Exactly solvable pieces for the SU(3) Heisenberg model on the anisotropic honeycomb lattice, J = (1, 3/4)

SU(3) spins, each with three colours, sit on the infinite anisotropic honeycomb lattice. Its 2D cell has two sites (A1, A2), and A2(−1,0) is A2 shifted by (−1,0) cells. Each cell's three bonds form two symmetry classes:
class 1, J₁ = 1: A1–A2, A1–A2(−1,0) (making chains)
class 2, J₂ = 3/4: A1–A2(0,−1) (making dimers)
H = Σ J Pᵢⱼ counts each bond once, and Pᵢⱼ swaps two sites' colours. Bound the ground-state energy per site, e.

Decimal bounds are rounded outwards (lower ones down, upper ones up). Gaps and percentages come from the printed numbers.

Let pₖ be the mean of ⟨P⟩ over class k. The classes have 1 and 1/2 bonds per site, so e = p₁ + (3/8)p₂. An operator inequality on a small piece, averaged over its symmetry copies, constrains p₁ and p₂ in any state. Minimizing e under such constraints gives a lower bound. A piece's sites are numbered as listed. The sum C of all swaps within a set equals Σ (column − row) over the boxes of its Young diagram, which has at most three rows, and subsets' diagrams combine by the Littlewood–Richardson rule. Diagrams are given by row lengths, in the order of the C terms.

Single bonds allow −1 ≤ p₁, p₂ ≤ 1, so e ≥ −11/8, with the optimum p = (−1, −1).

Stars.
(a) On the three-arm star {A1, A2, A2(−1,0), A2(0,−1)}, P₁₂+P₁₃+P₁₄ = C(1…4) − C(2…4) has minimum −2, at [2,1,1] [2,1] (C = −2, 0), and next −1, at [3,1] [3] (C = 2, 3). Its bonds 1–2, 1–3 (class 1) and 1–4 (class 2) give 2p₁ + p₂ ≥ −2, which the last optimum's −3 violates.
By p₁ ≥ −1 and (a), e = (1/4)p₁ + (3/8)(2p₁ + p₂) ≥ −1/4 − 3/4 = −1, now at p = (−1, 0).

Trial states give upper bounds.
A group of n sites, antisymmetrized in n colours, has P = −1 inside. Between groups of n and m sites with s colours in common, ⟨P⟩ = s/(nm).
Colour {A1, A2} with 1,2 and {A1(0,1), A2(0,1)} with 1,3, and repeat by (1,1) and (1,−1). Then p₁ = (2 × (−1) + 2 × 1/4)/4 = −3/8 and p₂ = 1/4, so e ≤ −9/32 = −0.28125.
Colour {A1, A1(−1,0), A2(−1,0)} with 1,2,3 and {A2, A1(1,0), A2(1,0)} with 1,2,3, and repeat by (1,1) and (1,−2). Then p₁ = (4 × (−1) + 2 × 1/3)/6 = −5/9 and p₂ = 1/3, so e ≤ −31/72 < −0.4305.
Random colours have e = 11/24, and the second state gains 8/9 on that.

Each row keeps the pieces above it, except in the last column. Gaps run from the exact fractions above to the −31/72 of the second state, relative to that gain.
pieces added | inequalities kept for these pieces (the strongest for each left side) | e ≥ | gap | e ≥ from these and single bonds
single bonds | 4 | −1.3750 | 106% | −1.3750
stars | 3 | −1.0000 | 64% | −1.0000
Of the inequalities kept in all rows together, two aren't printed above, as no bound in the table needs them.

So −1.0000 ≤ e ≤ −0.4305. The second state leaves slack 4/9 in p₁ ≥ −1 and 11/9 in (a). Multiplied by 1/4 and 3/8, that is 20% and 80% of the gap of 41/72. With e ≤ −31/72, the inequalities above force p₁ ≤ −0.055. Separable pairs have p₁ ≥ 0, so there are entangled bonds in class 1.

Varying J₂ alone needs no new inequality. The bound is then a broken line:
J₂ | optimal p | e ≥
0 to 1 | (−1, 0) | −1
1 to 2 | (−1/2, −1) | −1/2 − (1/2)J₂